Bazley's bounds for two electrons on a 3-sphere

Two electrons on the surface of a 3-sphere in ℝ⁴ have H = −½(∇₁² + ∇₂²) + V, with V = 2/r along the chord r, for unit radius. For a radius of 2 bohr the energy is E/4 hartree. E is the lowest level of symmetry ¹P°, whose states are functions of r times z₁ + z₂.

Bounds are rounded outwards (lower ones down, upper ones up). Gaps and other percentages come from the printed numbers.

Write the state as f(r) times the free state with orbital momenta 0 and 1. On f, H = 3/2 + K + V, and means ⟨…⟩ have the weight r²(4 − r²)^(3/2) on [0, 2]. Here Krᵏ = ¼k(k + 6) rᵏ − k(k + 1) rᵏ⁻², so Kr² = −6 + 4r² and Kr⁴ = −20r² + 10r⁴. ⟨Krᵏ⟩ = 0 and ⟨r⟩ = μ = (128/35)/π ≈ 1.164105 give ⟨r⁻¹⟩ = (7/8)μ, ⟨r²⟩ = 3/2, ⟨r³⟩ = (16/9)μ, ⟨r⁴⟩ = 3, ⟨r⁵⟩ = (128/33)μ, ⟨r⁶⟩ = 7, ⟨r⁷⟩ = (4096/429)μ, ⟨r⁸⟩ = 18 and ⟨r⁹⟩ = (32768/1287)μ.

K has eigenfunctions f₀ = 1, f₁ = 1 − (2/3)r² and f₂ = 1 − (5/3)r² + (1/2)r⁴, at 0, 4 and 10, and ⟨f₁²⟩ = ⟨1 − (4/3)r² + (4/9)r⁴⟩ = 1 − 2 + 4/3 = 1/3 and ⟨f₂²⟩ = ⟨1 − (10/3)r² + (34/9)r⁴ − (5/3)r⁶ + (1/4)r⁸⟩ = 1 − 5 + 34/3 − 35/3 + 9/2 = 1/6. If P projects on the first n, Schwarz's inequality gives Bazley's V ≥ P(PV⁻¹P)⁻¹P. K plus this smaller operator is an n × n matrix with all other levels untouched, so its levels are lower bounds. V⁻¹ = r/2 needs
⟨f₀|r|f₀⟩ = ⟨r⟩ = μ
⟨f₀|r|f₁⟩ = ⟨r − (2/3)r³⟩ = μ − (32/27)μ = −(5/27)μ
⟨f₁|r|f₁⟩ = ⟨r − (4/3)r³ + (4/9)r⁵⟩ = μ − (64/27)μ + (512/297)μ = (35/99)μ
⟨f₀|r|f₂⟩ = ⟨r − (5/3)r³ + (1/2)r⁵⟩ = μ − (80/27)μ + (64/33)μ = −(7/297)μ
⟨f₁|r|f₂⟩ = ⟨r − (7/3)r³ + (29/18)r⁵ − (1/3)r⁷⟩ = μ − (112/27)μ + (1856/297)μ − (4096/1287)μ = −(35/429)μ
⟨f₂|r|f₂⟩ = ⟨r − (10/3)r³ + (34/9)r⁵ − (5/3)r⁷ + (1/4)r⁹⟩ = μ − (160/27)μ + (4352/297)μ − (20480/1287)μ + (8192/1287)μ = (7/39)μ.
Normalized, V⁻¹ ≈ [[0.5821, −0.1867, −0.03360], [−0.1867, 0.6173, −0.2015], [−0.03360, −0.2015, 0.6268]], which is inverted before rounding.
n = 1 gives the level 2/(μ) ≈ 1.718 < 4, so E − 3/2 ≥ 1.718.
For n = 2, inverting and adding K gives [[1.9026, 0.5754], [0.5754, 5.7939]], with lowest eigenvalue 3.84825 − √(1.94565² + 0.5754²) ≈ 1.819 < 10, so E − 3/2 ≥ 1.819.
For n = 3, inverting and adding K gives [[1.962, 0.701, 0.331], [0.701, 6.060, 0.700], [0.331, 0.700, 11.838]], with lowest eigenvalue 1.841 < 18, so E − 3/2 ≥ 1.840.

From above, ⟨1/r − (2/3)r⟩ = (7/8)μ − (2/3)μ = (5/24)μ and ⟨1/r − (4/3)r + (4/9)r³⟩ = (7/8)μ − (4/3)μ + (64/81)μ = (215/648)μ give the Ritz matrix [[2.037, 0.840], [0.840, 6.317]], with lowest eigenvalue 4.177 − √(2.14² + 0.840²) ≈ 1.878. Here are the bounds on E − 3/2, with gaps relative to V's shift of this level, about 1.86.
n | lower | upper | gap
1 | 1.718 | 2.038 | 17%
2 | 1.819 | 1.879 | 3.2%
4 | 1.849 | 1.865 | 0.86%
8 | 1.8584 | 1.8624 | 0.22%
16 | 1.86102 | 1.86203 | 0.054%
32 | 1.86172 | 1.86198 | 0.014%
The last step divides the gap by 0.054/0.014 ≈ 3.9 ≈ 2^2.0, and 97% of the rest is the lower bound's, measured from the middle of the final enclosure. Even functions miss the cusp f′(0)/f(0) = 1. Inner projections and Rayleigh–Ritz on 4 powers of r, odd ones included (9 ms), give 1.861973336 ≤ E − 3/2 ≤ 1.861973356. Altogether 3.361973336 ≤ E ≤ 3.361973356.